Barta's rule for hard-core bosons on a graph of six sites and ten bonds

The bonds ⟨ij⟩ are 1–2, 1–3, 1–4, 2–3, 2–4, 3–5, 3–6, 4–5, 4–6, 5–6. N bosons, at most one to a site, have H = Σ [V nᵢnⱼ + t(bᵢ†bⱼ + bⱼ†bᵢ)]. Does Barta's rule, that E₀ ≥ min Hψ/ψ for positive ψ, apply to the lowest level E₀ of the sector named? Enclose that level.
  (a) N = 3; t = 1; V = −4; even under the site swap (1 2)(3 4)(5 6), even under the site swap (1 5)(2 6)(3 4) and even under the site swap (1 6)(2 5)(3 4)
  (b) N = 3; t = 2; V = −1; even under the site swap (1 2)(3 4)(5 6), even under the site swap (1 5)(2 6)(3 4) and even under the site swap (1 6)(2 5)(3 4)
  (c) N = 3; t = 1; V = 1; even under the site swap (1 2)(3 4)(5 6), even under the site swap (1 5)(2 6)(3 4) and even under the site swap (1 6)(2 5)(3 4)

Bounds are rounded outwards (lower ones down, upper ones up). Percentages come from the rounded numbers as printed.

(a) The amplitudes (with their weights) are ψ₁ on 111000 (4), ψ₂ on 110010 (4), ψ₃ on 101100 (4), ψ₄ on 101010 (4), ψ₅ on 101001 (4). The weight w counts the configurations that share an amplitude, up to a sign. H is symmetric for the squared norm Σ wψ², and ⟨H⟩ = Σ wψ(Hψ)/Σ wψ². Now
  (Hψ)₁ = −12ψ₁ + 2ψ₂ + 2ψ₃
  (Hψ)₂ = 2ψ₁ − 3ψ₂ + 2ψ₄ + 2ψ₅
  (Hψ)₃ = 2ψ₁ − 7ψ₃ + 2ψ₄ + 2ψ₅
  (Hψ)₄ = 2ψ₂ + 2ψ₃ − 8ψ₄ + 2ψ₅
  (Hψ)₅ = 2ψ₂ + 2ψ₃ + 2ψ₄ − 8ψ₅
The rule needs every off-diagonal element of H to be negative or zero. Around ψ₄ → ψ₂ → ψ₅ → ψ₄ the elements are 2, 2, 2. An odd number are positive, and changing the signs of amplitudes keeps the elements' product. So they cannot all be made negative, and the rule does not apply.

For an upper bound, ψ = (11, −3, −5, 2, 2) has Hψ = (−148, 39, 65, −28, −28) and ⟨H⟩ = (−6512 − 468 − 1300 − 224 − 224)/(484 + 36 + 100 + 16 + 16) = −2182/163 ≤ −13.3865. Yet (1, 3, 2, 2, 2) goes to (−2, 1, −4, −2, −2), from which the rule would give the false E₀ ≥ −2.

Making every off-diagonal element negative can only lower E₀, as replacing ψ by |ψ| shows, and then the rule holds. That matrix maps (8, 3, 5, 4, 4) to (−112, −41, −67, −56, −56), so E₀ ≥ −14. Completing squares keeps the signs:
  ⟨ψ|H + 27/2|ψ⟩ = (2/3)(3ψ₁ + 4ψ₂ + 4ψ₃)² + (2/11)(4ψ₂ + 4ψ₃ + 11ψ₄ + 4ψ₅)² + (14/165)(4ψ₂ + 4ψ₃ + 15ψ₅)² + (14/435)(29ψ₂ − 16ψ₃)² + (82/29)ψ₃² ≥ 0,
so E₀ ≥ −27/2.

Hence −13.5 ≤ E₀ ≤ −13.3865, a gap of 8.2% of the trial energy's depth below the best unsymmetrized configuration (at −12). Numerically (uncertified) E₀ ≈ −13.3913, so the lower bound has 96% of the slack.

(b) Now
  (Hψ)₁ = −3ψ₁ + 4ψ₂ + 4ψ₃
  (Hψ)₂ = 4ψ₁ + ψ₂ + 4ψ₄ + 4ψ₅
  (Hψ)₃ = 4ψ₁ + 4ψ₄ + 4ψ₅
  (Hψ)₄ = 4ψ₂ + 4ψ₃ − 2ψ₄ + 4ψ₅
  (Hψ)₅ = 4ψ₂ + 4ψ₃ + 4ψ₄ − 2ψ₅
Around ψ₄ → ψ₂ → ψ₅ → ψ₄ the elements are 4, 4, 4, so again the rule does not apply.

For an upper bound, ψ = (9, −7, −8, 5, 5) has Hψ = (−87, 69, 76, −50, −50) and ⟨H⟩ = (−3132 − 1932 − 2432 − 1000 − 1000)/(324 + 196 + 256 + 100 + 100) = −1187/122 ≤ −9.7295. Yet (1, 2, 2, 2, 2) goes to (13, 22, 20, 20, 20), from which the rule would give the false E₀ ≥ 10.

With its off-diagonal elements made negative, H maps (7, 8, 9, 10, 10) to (−89, −100, −108, −128, −128), so E₀ ≥ −64/5 = −12.8. Better,
  ⟨ψ|H + 10|ψ⟩ = (4/7)(7ψ₁ + 4ψ₂ + 4ψ₃)² + 8(ψ₂ + ψ₃ + 2ψ₄ + ψ₅)² + (8/3)(ψ₂ + ψ₃ + 3ψ₅)² + (8/1113)(−52ψ₂ + 53ψ₃)² + (252/53)ψ₂² ≥ 0,
so E₀ ≥ −10.

Hence −10 ≤ E₀ ≤ −9.7295, a gap of 4.0% of the trial energy's depth below the best unsymmetrized configuration (at −3). Numerically E₀ ≈ −9.7325, so the lower bound has 99% of the slack.

(c) Now
  (Hψ)₁ = 3ψ₁ + 2ψ₂ + 2ψ₃
  (Hψ)₂ = 2ψ₁ + 2ψ₂ + 2ψ₄ + 2ψ₅
  (Hψ)₃ = 2ψ₁ + 3ψ₃ + 2ψ₄ + 2ψ₅
  (Hψ)₄ = 2ψ₂ + 2ψ₃ + 2ψ₄ + 2ψ₅
  (Hψ)₅ = 2ψ₂ + 2ψ₃ + 2ψ₄ + 2ψ₅
Around ψ₄ → ψ₂ → ψ₅ → ψ₄ the elements are 2, 2, 2, so again the rule does not apply.

For an upper bound, ψ = (−7, 10, 8, −6, −6) has Hψ = (15, −18, −14, 12, 12) and ⟨H⟩ = (−420 − 720 − 448 − 288 − 288)/(196 + 400 + 256 + 144 + 144) = −541/285 ≤ −1.8982. Yet (1, 2, 3, 3, 3) goes to (13, 18, 23, 22, 22), from which the rule would give the false E₀ ≥ 22/3.

With its off-diagonal elements made negative, H maps (5, 9, 7, 9, 9) to (−17, −28, −25, −32, −32), so E₀ ≥ −25/7 ≥ −3.5715. Better,
  ⟨ψ|H + 2|ψ⟩ = (4/5)(5ψ₁ + 2ψ₂ + 2ψ₃)² + 4(ψ₂ + ψ₃ + 2ψ₄ + ψ₅)² + (4/3)(ψ₂ + ψ₃ + 3ψ₅)² + (16/105)(7ψ₂ − 8ψ₃)² + (12/7)ψ₃² ≥ 0,
so E₀ ≥ −2.

Hence −2 ≤ E₀ ≤ −1.8982, a gap of 3.5% of the trial energy's depth below the best unsymmetrized configuration (at 1). Numerically E₀ ≈ −1.9007, so the lower bound has 98% of the slack.